Sums of squares for the gap of a qubit chain with a matrix-product ground state

On an infinite chain with the states |0⟩, |1⟩, Ω has amplitudes ⋯A(s₁)A(s₂)⋯, where
A(0) = [[1,0], [−2,2]]
A(1) = [[2,−2], [1,0]]
In H = Σhᵢ, each h projects 3 adjacent sites on the kernel of their density matrix in Ω. Bound the bulk gap Δ.

All bounds are rounded outwards (lower ones down, upper ones up). The percentage width comes from the printed bounds, as does the percentage after “at least”, which is rounded down.

The entries of A(s₁)A(s₂)A(s₃) give the 3-site states that occur in Ω:
(1,1): |000⟩ + 2|001⟩ + 6|010⟩ + 2|011⟩ + 14|100⟩ + 8|101⟩ + 10|110⟩
(1,2): −2|001⟩ − 4|010⟩ − 4|011⟩ − 8|100⟩ − 12|101⟩ − 8|110⟩ − 4|111⟩
(2,1): −14|000⟩ − 8|001⟩ − 10|010⟩ + |100⟩ + 2|101⟩ + 6|110⟩ + 2|111⟩
(2,2): 8|000⟩ + 12|001⟩ + 8|010⟩ + 4|011⟩ − 2|101⟩ − 4|110⟩ − 4|111⟩
They span 4 of 8 dimensions. Products of length 2 span all 2×2 matrices and 3 sites have exactly 4 zero-energy states. So on any longer stretch those differ only by their end indices, and Ω is the infinite chain's only one. The range of h is the orthogonal complement, spanned by these orthogonal vectors (squared norms in brackets):
φ₁ = 2|000⟩ − 3|010⟩ + 2|101⟩ − 3|111⟩ (26)
φ₂ = 2|001⟩ − 3|011⟩ − 2|100⟩ + 3|110⟩ (26)
φ₃ = 6|000⟩ − 5|010⟩ + 6|011⟩ − 6|101⟩ + 6|110⟩ + 5|111⟩ (194)
φ₄ = 6|001⟩ − 6|010⟩ − 5|011⟩ + 6|100⟩ − 5|110⟩ + 6|111⟩ (194)

The transfer map E(X) = ΣA(s)XA(s)ᵀ is [[5,−4,−4,4], [0,2,−2,0], [0,−2,2,0], [5,−4,−4,4]] on X₁₁,X₁₂,X₂₁,X₂₂. From x²(x − 4)(x − 9) = 0 its top eigenvalue is λ = 9, with left eigenvector L = [[5,−4], [−4,4]] and right R = diag(1, 1). The next in modulus is 4, so the correlation length is 1.23.

Upper bound. Superpose, with phases zˣ = e^(ikx), the states in which site x has B in place of A, where B(0) = e₂₂, B(1) = −e₁₂ in matrix units eᵢⱼ. A term of H feels only the copies with B under it, and each φ contributes:
φ | N = ⟨φ|BAA + zABA + z²AAB⟩ | tr(N†LNR)/‖φ‖²
φ₁ | (10−4z)e₁₁ + (−14+6z)e₁₂ + (−15+7z)e₂₁ + (8−4z)e₂₂ | 218 − (2104/13) cos k
φ₂ | (−15+7z)e₁₁ + (8−4z)e₁₂ + (−10+4z)e₂₁ + (14−6z)e₂₂ | 25 − (245/13) cos k
φ₃ | (−28+10z)e₁₁ + (34−14z)e₁₂ + (−29+15z)e₂₁ + (12−8z)e₂₂ | 2210/97 − (1304/97) cos k
φ₄ | (29−15z)e₁₁ + (−12+8z)e₁₂ + (−28+10z)e₂₁ + (34−14z)e₂₂ | 13585/97 − (10279/97) cos k
The sum 39366/97 − 300.105 cos k, over λ³tr(LR) = 6561, is the energy per site: 0.016115 at k = 0. Less their component 2/9 along Ω, copies 0,1,2,3 sites apart overlap by 5/81, 0, 0, 0, and the Fourier sum of all overlaps is the squared norm per site, 5/81. So Δ ≤ 0.262. The single mode Σₓe^(ikx)(Oₓ − ⟨O⟩)Ω with O = |1⟩⟨0| and k = 0 gives 0.476. Optimizing B on 1, 2, 3, 4, 5, 6 sites (4, 8, 16, 32, 64, 128 parameters, 0.08 s) gives Δ ≤ 0.257732, 0.257732, 0.257732, 0.257732, 0.257732, 0.257732 at k = 0.

A short certificate, checked exactly, is M = (1/2){h₁,h₂} + (1/2){h₂,h₃} + {h₁,h₃} + (18/97)h₁ + (36/97)h₂ + (18/97)h₃ ≥ 0, with h² = h. The anticommutators have total weight 1 at each distance up to 2, as in H², and farther terms commute and have products ≥ 0. So the translates of M add up to at most H² − (25/97)H, and Δ ≥ 25/97.

Lower bounds. Let εₘ be the least nonzero level of m consecutive terms with open ends. Terms more than 2 apart commute, so their products are ≥ 0, and ‖h‖ ≤ 1. Squaring the block and adding its translates, as Knabe did, then gives Δ ≥ (mεₘ − 2²)/(m − 2), which no length below makes positive. More flexibly, a semidefinite program makes Σᵢⱼhᵢhⱼ/(m − |i − j|) − γΣhᵢ/m + Y⊗1 − 1⊗Y ≥ 0 on the block, where Y acts on the excited states of m − 1 terms, within each class of strings that they connect. Over all translates Y cancels and only distant products are missing, so H² ≥ γH and Δ ≥ γ.
m | largest matrix | εₘ ≥ | unknowns in Y | γ | seconds
3 | 32 | 0.4751 | 78 | 0.257731 | 0.02
4 | 64 | 0.3994 | – | not run | <0.01
5 | 128 | 0.3571 | – | not run | <0.01
6 | 256 | 0.3312 | – | not run | 0.03
7 | 512 | 0.3142 | – | not run | 0.2

What mattered at m = 3. Each version of that inequality is limited by a worst block state (uncertified), whose products at distance 0, 1, … add up to about the best γ, in units of its energy. With Y = 0 it has 25, 50, 25% of its energy on successive terms (averaged over degenerate states), whereas Y forces equal shares.
version | products by distance | γ
Y = 0 | 1.000, −0.787, ≈0 | 0.212
full | 1.000, −0.742, ≈0 | 0.257731

So 25/97 ≤ Δ ≤ 0.257732, a width of under 0.001% of the upper bound. The level ε₇ exceeds Δ by at least 21%. A ring of 14 sites has gap 0.257732 (uncertified).